Which solvable potential comes closest to the cut-off Coulomb potential in two dimensions?

In the continuum in two dimensions, H = −½∇² + V(r) in atomic units, with V(r) = −1/(r + 1). With n radial nodes, bound the levels (n = 0, m = 0), (n = 0, |m| = 1), (n = 0, |m| = 2) and (n = 1, |m| = 1) by pointwise comparison with solvable potentials. Errors, in brackets, are relative to the binding energy.

Bounds are rounded outwards (lower ones down, upper ones up). Errors and the gap come from the printed numbers.

Let U be V plus the centrifugal term. If U − W ≥ c everywhere, min–max puts each level above c plus W's level, and U − W ≤ c puts it below. Each c is proved in interval arithmetic, for rounded parameters. Only some of the forms tried are listed. On each side the last is the best, leaving aside any that barely improves on a simpler one. Errors are measured from the middle of the node count's interval.

For n = 0, m = 0, U = −1/(r + 1) − 0.125/r², and a validated node count gives −0.2890 < E < −0.2889.
- The Coulomb form, W = ½[s(s − 1)/r² − b/r], has the level ½[−b²/(2n + 2s)²]. With s = 0.5 and b = 0.499: W = −0.125/r² − 0.2495/r and U − W ≥ −0.2506, tightest at r ≈ 1.0. Adding ½[−(0.499/1)²] ≈ −0.1245 gives E ≥ −0.376 (30%).
- The Pöschl–Teller form, W = ½[α²s(s − 1)/sinh²(αr) − α²b(b + 1) sech²(αr)], has the level ½[−α²(b − s − 2n)²] if b > s + 2n. With α = 1, s = 0.5 and b = 0.813: W = −0.125/sinh²(r) − 0.7369845 sech²(r) and U − W ≥ −0.3051, tightest at r ≈ 0 and 1.8. Adding ½[−(1·0.313)²] ≈ −0.0490 gives E ≥ −0.355 (23%).
- From below, the search found no gain from moving s away from 0.5 in the Coulomb form.
- The oscillator form, W = ½[s(s − 1)/r² + b²r²], has the level ½[b(4n + 2s + 1)]. With s = 0.5 and b = 0.22: W = −0.125/r² + 0.0242r² and U − W ≤ −0.4292, tightest at r ≈ 2.1. Adding ½[0.22·2] ≈ 0.2200 gives E ≤ −0.209 (28%).
- Pöschl–Teller, with α = 0.35, s = 0.5 and b = 2.47: W = −0.0153125/sinh²(0.35r) − 0.524967625 sech²(0.35r) and U − W ≤ 0.0005, tightest at r ≈ 1.7 and ∞. Adding ½[−(0.35·1.97)²] ≈ −0.2377 gives E ≤ −0.237 (18%).
- From above, the search found no gain from moving s away from 0.5 in the oscillator form.
The gap is 41%. This is how far the two best curves lie from U:
r | 0.26 | 0.77 | 1.7 | 3.2 | 5.1
probability inside r | 2% | 15% | 49% | 86% | 98%
Pöschl–Teller, below | 0.160 | 0.132 | 0.001 | 0.061 | 0.136
Pöschl–Teller, above | 0.279 | 0.082 | 0.00007 | 0.060 | 0.111

For n = 0, |m| = 1, U = −1/(r + 1) + 0.375/r², and a validated node count gives −0.11931 < E < −0.11930.
- Coulomb, with s = 1.5 and b = 1.23: W = 0.375/r² − 0.615/r and U − W ≥ −0.0466, tightest at r ≈ 3.6. Adding ½[−(1.23/3)²] ≈ −0.0841 gives E ≥ −0.131 (9.8%).
- Pöschl–Teller, with α = 0.26, s = 1.21 and b = 2.11: W = 0.00858858/sinh²(0.26r) − 0.22179898 sech²(0.26r) and U − W ≥ −0.09839, tightest at r ≈ 1.8 and 5.7. Adding ½[−(0.26·0.9)²] ≈ −0.02738 gives E ≥ −0.1258 (5.4%).
- Pöschl–Teller, with α = 0.15, s = 1.5 and b = 4.46: W = 0.0084375/sinh²(0.15r) − 0.2739555 sech²(0.15r) and U − W ≤ 0, tightest at r ≈ 4.6 and ∞. Adding ½[−(0.15·2.96)²] ≈ −0.0986 gives E ≤ −0.098 (18%).
- Kratzer, with s = 1.96 and b = 1.88: W = 0.9408/r² − 0.94/r and U − W ≤ 0.00047, tightest at r ≈ 3.0 and ∞. Adding ½[−(1.88/3.92)²] ≈ −0.11500 gives E ≤ −0.1145 (4.0%).
- The trigonometric Rosen–Morse form, W = ½[s(s − 1)α²/sin²(αr) − bα cot(αr)], has the level ½[−b²/(2n + 2s)² + α²(n + s)²] inside a wall at π/α. With α = 0.091, s = 1.79 and b = 1.53: W = 0.00585508105/sin²(0.091r) − 0.069615 cot(0.091r) and U − W ≤ −0.03957, tightest at r ≈ 5.8. Adding ½[0.16289² − (1.53/3.58)²] ≈ −0.07806 gives E ≤ −0.1176 (1.4%).

For n = 0, |m| = 2, U = −1/(r + 1) + 1.875/r², and a validated node count gives −0.059998 < E < −0.059997.
- Coulomb, with s = 2.5 and b = 1.58: W = 1.875/r² − 0.79/r and U − W ≥ −0.01237, tightest at r ≈ 8.0. Adding ½[−(1.58/5)²] ≈ −0.04993 gives E ≥ −0.0623 (3.8%).
- Pöschl–Teller, with α = 0.12, s = 1.83 and b = 3.3: W = 0.01093608/sinh²(0.12r) − 0.102168 sech²(0.12r) and U − W ≥ −0.04611, tightest at r ≈ 4.7 and 12. Adding ½[−(0.12·1.47)²] ≈ −0.01556 gives E ≥ −0.0617 (2.8%).
- Pöschl–Teller, with α = 0.081, s = 2.5 and b = 6.45: W = 0.012301875/sinh²(0.081r) − 0.15763622625 sech²(0.081r) and U − W ≤ 0.00027, tightest at r ≈ 9.1 and ∞. Adding ½[−(0.081·3.95)²] ≈ −0.05118 gives E ≤ −0.0509 (15%).
- Kratzer, with s = 2.85 and b = 1.97: W = 2.63625/r² − 0.985/r and U − W ≤ 0.000188, tightest at r ≈ 6.6. Adding ½[−(1.97/5.7)²] ≈ −0.059725 gives E ≤ −0.05953 (0.78%).
- Trigonometric Rosen–Morse, with α = 0.025, s = 2.77 and b = 1.84: W = 0.00153215625/sin²(0.025r) − 0.023 cot(0.025r) and U − W ≤ −0.007093, tightest at r ≈ 12. Adding ½[0.06925² − (1.84/5.54)²] ≈ −0.052757 gives E ≤ −0.05985 (0.25%).

For n = 1, |m| = 1, U = −1/(r + 1) + 0.375/r², and a validated node count gives −0.053629 < E < −0.053628.
- Coulomb, with s = 1.5 and b = 1.58: W = 0.375/r² − 0.79/r and U − W ≥ −0.01237, tightest at r ≈ 8.0. Adding ½[−(1.58/5)²] ≈ −0.04993 gives E ≥ −0.0623 (16%).
- Pöschl–Teller, with α = 0.15, s = 1.03 and b = 3.83: W = 0.000347625/sinh²(0.15r) − 0.208112625 sech²(0.15r) and U − W ≥ −0.05306, tightest at r ≈ 1.9 and 13. Adding ½[−(0.15·0.8)²] ≈ −0.00720 gives E ≥ −0.0603 (12%).
- Pöschl–Teller, with α = 0.056, s = 1.5 and b = 8.11: W = 0.001176/sinh²(0.056r) − 0.1158471328 sech²(0.056r) and U − W ≤ 0, tightest at r ≈ 13 and ∞. Adding ½[−(0.056·4.61)²] ≈ −0.03332 gives E ≤ −0.0333 (38%).
- Kratzer, with s = 2.04 and b = 1.94: W = 1.0608/r² − 0.97/r and U − W ≤ 0, tightest at r ≈ 4.9 and ∞. Adding ½[−(1.94/6.08)²] ≈ −0.05091 gives E ≤ −0.0509 (5.1%).
- Trigonometric Rosen–Morse, with α = 0.036, s = 1.87 and b = 1.72: W = 0.0010542312/sin²(0.036r) − 0.03096 cot(0.036r) and U − W ≤ −0.013132, tightest at r ≈ 2.5 and 14. Adding ½[0.10332² − (1.72/5.74)²] ≈ −0.039558 gives E ≤ −0.05269 (1.8%).

By these comparisons, the step from (n = 0, |m| = 2) up to (n = 1, |m| = 1) is between −0.0005 and 0.0091, which leaves their order open.